The best order of 6 unequal inverse-square repellers in a linear harmonic trap

6 classical particles move on the x axis: 3 of kind A (charge q = 1, trap energy x²), 2 of kind B (charge q = 2, trap energy 1.5x²) and 1 of kind C (charge q = 4, trap energy 2x²). A pair at distance r adds qq′/r². Find the order in the ground state, and enclose its energy E₀.

Bounds, including the cost of other orders, are rounded outwards (lower ones down, upper ones up), and the closest rival's energy down and its slack up. Percentages come from the printed bounds.

Clusters first. Write each trap energy as kx²/2. The k total 16, so Lagrange's identity bounds the trap energy below by Σ_pairs kk′r²/32, and each pair can be minimized alone.
pair | number | energy | best r | minimum
AA | 3 | (1/8)r² + 1/r² | 1.682 | 0.7071
AB | 6 | (3/16)r² + 2/r² | 1.807 | 1.2247
AC | 3 | (1/4)r² + 4/r² | 2 | 2.0000
BB | 1 | (9/32)r² + 4/r² | 1.942 | 2.1213
BC | 2 | (3/8)r² + 8/r² | 2.149 | 3.4641
So E₀ ≥ 24.51. The sum of a triple's three such pair energies has the minimum (certified as below) AAA 2.598 (×1), AAB 3.821 (×6), AAC 5.541 (×3), BAB 5.477 (×3), BAC 7.795 (×6), BBC 10.872 (×1). Each pair lies in 4 triples, and dividing the total by 4 gives E₀ ≥ 29.05. The 15 clusters of 4, divided by 6, give 32.98. The 6 clusters of 5, divided by 4, give 36.53.

In a fixed order each pair energy is convex in x′ − x, so it lies above its tangent at trial positions, a constant force 2qq′/r³. The particles then decouple. With G the net force on one from the others, minimizing kx²/2 − Gx gives E ≥ E_trial − Σ (kx − G)²/(2k) for that whole order. Take BBAAAC at −2.281, −1.166, −0.343, 0.315, 0.992, 2.104. For each later particle, a row gives the distance, the pair energy and the force on that particle.
B₁ | 1.115, 3.21744, 5.7712 | 1.938, 0.5325, 0.5495 | 2.596, 0.29677, 0.2286 | 3.273, 0.1867, 0.1141 | 4.385, 0.41606, 0.1898
B₂ | 0.823, 2.95277, 7.1756 | 1.481, 0.91184, 1.2314 | 2.158, 0.42946, 0.398 | 3.27, 0.74816, 0.4576
A₃ | 0.658, 2.30966, 7.0202 | 1.335, 0.5611, 0.8406 | 2.447, 0.66802, 0.546
A₄ | 0.677, 2.18184, 6.4456 | 1.789, 1.2498, 1.3972
A₅ | 1.112, 3.23482, 5.818
particle | G | kx | slack
B₁ | −6.8532 | −6.843 | 1.7×10⁻⁵
B₂ | −3.4914 | −3.498 | 7.3×10⁻⁶
A₃ | −0.6817 | −0.686 | 4.6×10⁻⁶
A₄ | 0.6374 | 0.63 | 1.4×10⁻⁵
A₅ | 1.9803 | 1.984 | 3.4×10⁻⁶
C₆ | 8.4086 | 8.416 | 6.8×10⁻⁶
The rows' pair energies sum to 4.64947 + 5.04223 + 3.53878 + 3.43164 + 3.23482, and the trap adds 19.89835. The minimum for BBAAAC is therefore in [39.79523, 39.79530].

trial for BBAAAC | lower | upper | gap/E₀
equal spacing 0.9 from −2.35, matched to the equilibrium | −7 | 43 | 126%
equilibrium rounded to 0.1 | 32.6 | 40.0 | 19%
equilibrium rounded to 0.01 | 39.742 | 39.798 | 0.14%
equilibrium rounded to 0.001 | 39.795237 | 39.795291 | 0.00014%
Measured from the final upper bound, the cluster bounds leave 38%, 27%, 17% and 8.2%.

The closest rival, BABAAC, taken at −2.278, −1.341, −0.501, 0.307, 0.99, 2.106, has the unbalanced forces 0.0099, −0.0045, −0.0151, −0.0041, 0.0208, −0.006, so it can't go below its energy less its slack, 39.8058 − 0.0002 = 39.8056. Certifying all 30 orders (up to reflection) at their equilibria, in interval arithmetic, took 0.07 s. The table has the lowest 14 and the highest two.
rank | order | spacings | E, at least
1 | BBAAAC | 1.12, 0.82, 0.66, 0.68, 1.11 | 39.795285
2 | BABAAC | 0.94, 0.84, 0.81, 0.68, 1.12 | 39.8058
3 | BAABAC | 0.93, 0.69, 0.81, 0.84, 1.13 | 39.8754
4 | BAAABC | 0.92, 0.68, 0.66, 0.81, 1.32 | 40.065
5 | ABABAC | 0.98, 0.85, 0.82, 0.84, 1.13 | 40.104
6 | ABBAAC | 0.98, 1.02, 0.81, 0.68, 1.12 | 40.125
7 | ABAABC | 0.97, 0.84, 0.66, 0.82, 1.32 | 40.272
8 | AABBAC | 0.81, 0.86, 0.98, 0.84, 1.13 | 40.363
9 | AABABC | 0.81, 0.86, 0.82, 0.83, 1.32 | 40.434
10 | AAABBC | 0.80, 0.70, 0.81, 0.99, 1.33 | 40.653
11 | ACAABB | 1.19, 1.04, 0.67, 0.83, 1.12 | 40.752
12 | ACABAB | 1.19, 1.05, 0.83, 0.84, 0.94 | 40.81
13 | BAAACB | 0.93, 0.68, 0.67, 1.01, 1.35 | 40.96
14 | ACBAAB | 1.19, 1.23, 0.81, 0.69, 0.93 | 41.08
29 | AACBBA | 0.81, 1.06, 1.21, 1.03, 0.98 | 41.99
30 | AABCBA | 0.81, 0.86, 1.21, 1.25, 0.98 | 42.26
The first equilibrium's energy is at most 39.795286. So 39.795285 ≤ E₀ ≤ 39.795286, and the ground state is BBAAAC. Any inequivalent order costs at least 0.010 more, about 0.025% of E₀.